Bottom of the lowest band, from local energies, in a hexagonal lattice with space group P6₃

A particle in the infinite continuum has H = −∇² + V, where

V = −C₁ − C₂ + 1.5 C₃
C₁ = [sin x − sin y − sin(x − y)] sin z
C₂ = [sin x − sin y − sin(x − y)] cos z
C₃ = [sin(2x − y) − sin(x − 2y) − sin(x + y)] sin z

The coordinates are the phases bᵢ·r of the cell's reciprocal basis, so ∇² = ∂x² + ∂x∂y + ∂y² + 0.5∂z², with energies in units of ħ²b₁²/2m. Reciprocal vectors G = (h, j, l) have integer entries, and |G|² = h² + hj + j² + 0.5l². Bound the least energy E₀, which is measured from V's mean.

Bounds and percentage ranges are rounded outwards (lower limits down, upper ones up). Percentages come from the printed numbers.

Term by term V ≥ −(1×3 + 1×3 + 1.5×3) = −10.5, and subdividing the cell proves V ≥ v = −4.13. To improve on E₀ ≥ −4.13, write H = (∇ + ∇S)†·(∇ + ∇S) + ε, with S real and periodic. Here ε = V + ∇²S − |∇S|² is the local energy of exp(−S). The first term is nonnegative and annihilates exp(−S), so min ε ≤ E₀ ≤ max ε (Barta).

Build S from C₁, C₂ and C₃. Each symmetrized wave C below has −∇²C = tC, so its coefficient in ∇Cᵢ·∇Cⱼ is that in CᵢCⱼ times (tᵢ + tⱼ − t)/2.

wave | t | size at most
C₁ | 1.5 | 3
C₂ | 1.5 | 3
C₃ | 3.5 | 3
C₄ = cos x + cos y + cos(x − y) | 1 | 3
C₅ = cos 2z | 2 | 1
C₆ = sin 2z | 2 | 1
C₇ = cos(2x − y) + cos(x − 2y) + cos(x + y) | 3 | 3
C₈ = [cos x + cos y + cos(x − y)] cos 2z | 3 | 3
C₉ = [cos x + cos y + cos(x − y)] sin 2z | 3 | 3
C₁₀ = cos 2x + cos 2y + cos(2x − 2y) | 4 | 3
C₁₁ = [cos(2x − y) + cos(x − 2y) + cos(x + y)] cos 2z | 5 | 3
C₁₂ = [cos(2x − y) + cos(x − 2y) + cos(x + y)] sin 2z | 5 | 3
C₁₃ = [cos 2x + cos 2y + cos(2x − 2y)] cos 2z | 6 | 3
C₁₄ = [cos 2x + cos 2y + cos(2x − 2y)] sin 2z | 6 | 3
C₁₅ = cos(3x − y) + cos(2x − 3y) + cos(x + 2y) | 7 | 3
C₁₆ = cos(3x − 2y) + cos(2x + y) + cos(x − 3y) | 7 | 3
C₁₇ = cos 3x + cos 3y + cos(3x − 3y) | 9 | 3
C₁₈ = [cos(3x − y) + cos(2x − 3y) + cos(x + 2y)] cos 2z | 9 | 3
C₁₉ = [cos(3x − y) + cos(2x − 3y) + cos(x + 2y)] sin 2z | 9 | 3
C₂₀ = [cos(3x − 2y) + cos(2x + y) + cos(x − 3y)] cos 2z | 9 | 3
C₂₁ = [cos(3x − 2y) + cos(2x + y) + cos(x − 3y)] sin 2z | 9 | 3
C₂₂ = [cos 3x + cos 3y + cos(3x − 3y)] cos 2z | 11 | 3
C₂₃ = cos(4x − 2y) + cos(2x − 4y) + cos(2x + 2y) | 12 | 3
C₂₄ = [cos(4x − 2y) + cos(2x − 4y) + cos(2x + 2y)] cos 2z | 14 | 3

C₁² = 3/4 − (1/2) C₄ − (3/4) C₅ + (1/2) C₇ + (1/2) C₈ − (1/4) C₁₀ − (1/2) C₁₁ + (1/4) C₁₃, so |∇C₁|² = 9/8 − (1/2) C₄ − (3/8) C₅ + (1/8) C₁₀ + (1/2) C₁₁ − (3/8) C₁₃
C₁C₂ = (3/4) C₆ − (1/2) C₉ + (1/2) C₁₂ − (1/4) C₁₄, so ∇C₁·∇C₂ = (3/8) C₆ − (1/2) C₁₂ + (3/8) C₁₄
C₁C₃ = −(1/4) C₁₅ + (1/4) C₁₆ + (1/4) C₁₈ − (1/4) C₂₀, so ∇C₁·∇C₃ = (1/4) C₁₅ − (1/4) C₁₆ − (1/2) C₁₈ + (1/2) C₂₀
C₂² = 3/4 − (1/2) C₄ + (3/4) C₅ + (1/2) C₇ − (1/2) C₈ − (1/4) C₁₀ + (1/2) C₁₁ − (1/4) C₁₃, so |∇C₂|² = 9/8 − (1/2) C₄ + (3/8) C₅ + (1/8) C₁₀ − (1/2) C₁₁ + (3/8) C₁₃
C₂C₃ = −(1/4) C₁₉ + (1/4) C₂₁, so ∇C₂·∇C₃ = (1/2) C₁₉ − (1/2) C₂₁
C₃² = 3/4 − (3/4) C₅ − (1/2) C₇ + (1/2) C₁₁ + (1/2) C₁₇ − (1/2) C₂₂ − (1/4) C₂₃ + (1/4) C₂₄, so |∇C₃|² = 21/8 − (15/8) C₅ − C₇ + (1/2) C₁₁ − (1/2) C₁₇ + C₂₂ + (5/8) C₂₃ − (7/8) C₂₄

For S = s₁C₁ + s₂C₂ + s₃C₃, ε has mean −1.125 s₁² − 1.125 s₂² − 2.625 s₃², and its terms include C₁ times −1 − 1.5 s₁, C₂ times −1 − 1.5 s₂ and C₃ times 1.5 − 3.5 s₃.

The coefficients −2/3, −2/3 and 3/7 would make ∇²S cancel V. Tuned for a term-by-term estimate, S = −0.19 C₁ − 0.29 C₂ + 0.22 C₃ gives
ε = −0.262275 − 0.715 C₁ − 0.565 C₂ + 0.73 C₃ + 0.0601 C₄ + 0.07275 C₅ − 0.041325 C₆ + 0.0484 C₇ − 0.015025 C₁₀ − 0.0002 C₁₁ + 0.0551 C₁₂ − 0.018 C₁₃ − 0.041325 C₁₄ + 0.0209 C₁₅ − 0.0209 C₁₆ + 0.0242 C₁₇ − 0.0418 C₁₈ + 0.0638 C₁₉ + 0.0418 C₂₀ − 0.0638 C₂₁ − 0.0484 C₂₂ − 0.03025 C₂₃ + 0.04235 C₂₄.
The waves add up to at most 8.054 in size, so E₀ ≥ −8.32, which is no better than v.

Tuned for the true minimum, S = −0.31 C₁ − 0.33 C₂ + 0.27 C₃ gives
ε = −0.4219875 − 0.535 C₁ − 0.505 C₂ + 0.555 C₃ + 0.1025 C₄ + 0.1318875 C₅ − 0.076725 C₆ + 0.0729 C₇ − 0.025625 C₁₀ − 0.03005 C₁₁ + 0.1023 C₁₂ − 0.0048 C₁₃ − 0.076725 C₁₄ + 0.04185 C₁₅ − 0.04185 C₁₆ + 0.03645 C₁₇ − 0.0837 C₁₈ + 0.0891 C₁₉ + 0.0837 C₂₀ − 0.0891 C₂₁ − 0.0729 C₂₂ − 0.0455625 C₂₃ + 0.0637875 C₂₄.
Subdivision proves −1.93 ≤ ε ≤ 2.0 everywhere.

Since min ε is concave in S, it can be maximized numerically, and then proved by subdivision. The listed waves join S in order of their terms' sizes in the last ε above. The shortfall is measured from the upper end of −1.330 ≤ E₀ ≤ −1.329, which Ritz's method and a Schur complement give in 472 fully symmetric functions (the ground state is positive, so it has that symmetry).

waves in S | rounded coefficients of C₁, C₂, C₃ | E₀ ≥ | relative shortfall | time
C₁, C₂ and C₃ | −0.31, −0.33, 0.27 | −1.93 | 45% | 0.3 s
+ C₄, C₁₂ | −0.35, −0.35, 0.27 | −1.86 | 40% | 0.7 s
+ C₁₈, C₁₉, C₂₁ | −0.34, −0.39, 0.27 | −1.82 | 37% | 2.4 s
+ C₇, C₁₄, C₂₀, C₂₂, C₂₄ | −0.41, −0.43, 0.32 | −1.67 | 26% | 0.8 s
+ C₅, C₆, C₈, C₉, C₁₀, C₁₁, C₁₃, C₁₅, C₁₆, C₁₇, C₂₃ | −0.44, −0.44, 0.32 | −1.49 | 12% | 0.8 s

Second-order perturbation theory gives −1²×(3/4)/1.5 − 1²×(3/4)/1.5 − 1.5²×(3/4)/3.5 ≈ −1.482, which is provably too low, by 11% to 12% of |E₀|.

Scale V by λ, and compare the first row's bound and relative shortfall with those of the Schur complement on the 11 functions of least t, which lowers λV among the rest to a floor proved afresh for each λ. Barta's bounds use the unrounded coefficients.

λ | E₀ at most | floor of λV | rounded coefficients in S | Barta | Schur
0.25 | −0.09322 | −1.04 | −0.13, −0.13, 0.092 | −0.2401 (158%) | −0.09344 (0.24%)
1 | −1.329 | −4.13 | −0.31, −0.33, 0.27 | −1.93 (45%) | −1.51 (14%)
4 | −9.64 | −16.5 | −0.60, −0.72, 0.68 | −11.15 (16%) | −14.60 (51%)
16 | −49.5 | −66 | −1.1, −0.89, 1.4 | −53.5 (8.1%) | −72.6 (47%)

Barta's bound is the higher only at λ = 4 and 16.